Moment hierarchy for the transverse-field Ising antiferromagnet on a bond-depleted face-centred cubic lattice, J = (1, 1, 1), h = 3.5

Spins 1/2 with Pauli matrices X, Y, Z sit on an infinite face-centred cubic lattice with 1/12 of its bonds removed. Its 3D cell has four sites (A1 to A4), and A2(1,0,0) is A2 shifted by (1,0,0) cells. Each cell's 22 bonds form three symmetry classes:
class 1, J₁ = 1: A1–A2, A1–A2(1,0,0), A1–A2(0,−1,0), A1–A2(1,−1,0), A1–A3, A1–A3(1,0,0), A1–A3(0,0,−1), A1–A3(1,0,−1), A2–A4, A2–A4(−1,0,0), A2–A4(0,0,−1), A2–A4(−1,0,−1), A3–A4, A3–A4(−1,0,0), A3–A4(0,−1,0), A3–A4(−1,−1,0) (making a connected net)
class 2, J₂ = 1: A1–A4, A1–A4(0,−1,−1), A2–A3, A2–A3(0,1,−1) (making chains)
class 3, J₃ = 1: A1–A4(0,0,−1), A2–A3(0,1,0) (making dimers)
H = Σ J ZᵢZⱼ − h Σ Xᵢ counts each bond once, with h = 3.5. Bound the ground-state energy per site, e.

Bounds and proved ranges are rounded outwards (lower ends down, upper ends up). Gaps and percentages come from the printed numbers.

Let z₁, z₂, z₃ be the means of ⟨ZZ⟩ over each class and x that of ⟨X⟩ over the sites. Then e = 4z₁ + z₂ + 0.5 z₃ − 3.5 x. Squares give a first bound. Products are symmetrized, so that anticommuting strings cancel, and a string outside H is bounded by ±1.
Call A1 site 0 and A2, A3, A2(1,0,0), A2(0,−1,0), A3(1,0,0), A3(0,0,−1), A2(1,−1,0), A3(1,0,−1), A4, A4(0,−1,−1), A4(0,0,−1) sites 1 to 11, with T₁ = Z₀Z₁+Z₀Z₂+Z₀Z₃+Z₀Z₄+Z₀Z₅+Z₀Z₆+Z₀Z₇+Z₀Z₈, T₂ = Z₀Z₉+Z₀Z₁₀, T₃ = Z₀Z₁₁ and T₄ = X₀. For V = −1.43 − 0.13 T₁ − 0.12 T₂ − 0.12 T₃ + T₄,
  0 ≤ V² = 2.0449 + 0.3718 T₁ + 0.3432 T₂ + 0.3432 T₃ − 2.86 T₄ + 0.0169 T₁² + 0.0312 T₁T₂ + 0.0312 T₁T₃ − 0.26 T₁T₄ + 0.0144 T₂² + 0.0288 T₂T₃ − 0.24 T₂T₄ + 0.0144 T₃² − 0.24 T₃T₄ + T₄².
On average T₁ = 8z₁, T₂ = 2z₂, T₃ = z₃, T₄ = x, T₁² ≤ 52 + 8z₂ + 4z₃, T₁T₂ ≤ 8 + 8z₁, T₁T₃ ≤ 4 + 4z₁, T₁T₄ = 0, T₂² ≤ 4, T₂T₃ ≤ 2, T₂T₄ = 0, T₃² = 1, T₃T₄ = 0 and T₄² = 1, so 3.3488 z₁ + 0.8216 z₂ + 0.4108 z₃ − 2.86 x ≥ −4.4277.
Multiplying by 1.194 gives e ≥ −5.28668 + R, with the remainder R = 0.00154 z₁ + 0.01901 z₂ + 0.00951 z₃ − 0.08516 x (rounded away from zero). Since z₁ ≥ −1, z₂ ≥ −1, z₃ ≥ −1 and x ≤ 1, R ≥ −0.11522. So e ≥ −5.4019.

Any state bounds e from above. These repeat a unit along the given cell vectors, perhaps with commuting or disjoint gates on top, so that interval arithmetic can evaluate them on the infinite lattice.
optimized unit | repeated by | e ≤
four unentangled spins | (1,0,0) (0,1,0) (0,0,1) | −3.725 + 10⁻⁶
four spins with 22 commuting gates exp(−iθSᶻSᶻ), one a bond, in local axes | (1,0,0) (0,1,0) (0,0,1) | −3.8025
one 16-site cluster | (1,1,1) (1,1,−1) (1,−1,1) | −3.7633
one 16-site cluster joined by four 4-site gates | (1,1,−1) (1,−1,1) (0,1,1) | −3.7865

The matrix ⟨P†Q⟩ over any list of operators is positive semidefinite in every state. A ground state averaged over symmetries keeps its energy, so entries can be equated under translations and 16 point operations, and many vanish or coincide by spin symmetries and time reversal. Optimizing over the remaining entries, or moments, is a semidefinite program, whose dual certificate is verified in interval arithmetic. The list is centred on A1, with 1 included, and reach is the sum of an operator's sites' distances from the centre, in bonds. For example, with A1, A2, A4, A4(0,0,−1) as sites 0 to 3, the matrix's real part includes
P \ Q | Z₀ | Z₁ | Z₂ | Z₃ | iY₀
Z₀ | 1 | z₁ | z₂ | z₃ | x
Z₁ | z₁ | 1 | z₁ | z₁ | 0
Z₂ | z₂ | z₁ | 1 | ⟨Z₂Z₃⟩ | 0
Z₃ | z₃ | z₁ | ⟨Z₂Z₃⟩ | 1 | 0
iY₀ | x | 0 | 0 | 0 | 1

rung | operators added (how many) | moments | e ≥ | relative gap to −3.8025 | uncertified z₁, z₂, z₃, x | seconds
1 | X, Y, Z to reach 1 (36); H's own bond strings to reach 1 (11) | 65 | −3.9892 | 4.9% | −0.29, 0.06, −0.02, 0.82 | <0.1
2 | X, Y, Z to reach 2 (159); H's own bond strings to reach 2 (29) | 402 | −3.8872 | 2.2% | −0.35, 0.21, 0.17, 0.79 | 0.3
3 | other Pauli strings on bonds to reach 1 (88) | 1014 | −3.8588 | 1.5% | −0.30, 0.16, 0.12, 0.82 | 1
4 | X, Y, Z to reach 3 (435); other Pauli strings on bonds to reach 2 (232) | 3968 | −3.8440 | 1.1% | −0.31, 0.19, 0.16, 0.82 | 30

Starting from rung 3's −3.8588, each group of operators is either dropped or extended by one shell, and the extensions' gains were used to choose rung 4:
operators | e ≥ if dropped | next reach (how many) | moments | e ≥ if extended
X, Y, Z | −4.0068 | 3 (435) | 2495 | −3.8455
H's own bond strings | −3.8588 | 3 (103) | 1738 | −3.8588
other Pauli strings on bonds | −3.8872 | 2 (232) | 2275 | −3.8561
Dropping X, Y, Z costs most, 0.148 or 263% of that rung's gap. Of the extensions that were run, that of X, Y, Z gains most, 0.0133 or 24% of that rung's gap.

Rung 4 raises the −5.4019 worked out above to −3.8440, with a separate certificate that isn't printed. So −3.8440 ≤ e ≤ −3.8025, which is 0.0775 to 0.1190 below the unentangled state's −3.725. Diagonalizing 16 sites with periods (1,1,1) (1,1,−1) (1,−1,1) gives an uncertified −3.8338. Minimizing and maximizing a mean under rung 3 and e ≤ −3.8025 bounds it too.
symmetry-averaged mean | rung 4, uncertified | best trial state | proved range
z₁ | −0.314 | −0.372 | −0.574 to −0.086
z₂ | 0.191 | 0.306 | −0.152 to 0.529
z₃ | 0.161 | 0.306 | not run
x | 0.817 | 0.793 | 0.649 to 0.954
ZZ on A1–A4(0,−1,0) (2 steps) | 0.287 | not run | −0.067 to 0.578
ZZ on A1–A1(1,0,0) (2 steps) | 0.305 | not run | −0.001 to 0.588
ZZ on A1–A1(0,1,−1) (3 steps) | 0.190 | not run | −0.324 to 0.583
ZZ on A1–A2(−1,0,0) (3 steps) | −0.262 | not run | not run

At other values of h, rung 3 and a state with commuting gates, its repeating unit and angles chosen afresh for each row, give these bounds, beside the rung's uncertified means:
h | e ≥ | e ≤ | relative gap | z₁ | z₂ | z₃ | x | ZZ on A1–A4(0,−1,0)
0.5 | −2.5251 | −2.5250 | 0.0040% | −0.99 | 0.99 | 0.99 | 0.10 | 0.99
1.5 | −2.7319 | −2.7275 | 0.16% | −0.90 | 0.89 | 0.89 | 0.32 | 0.90
2.5 | −3.1686 | −3.1446 | 0.76% | −0.68 | 0.63 | 0.62 | 0.56 | 0.66
4.5 | −4.7588 | −4.7193 | 0.84% | −0.12 | −0.04 | −0.06 | 0.94 | 0.07
5.5 | −5.7116 | −5.6894 | 0.39% | −0.08 | −0.05 | −0.06 | 0.96 | 0.04
7.5 | −7.6584 | −7.6488 | 0.13% | −0.06 | −0.05 | −0.05 | 0.98 | 0.02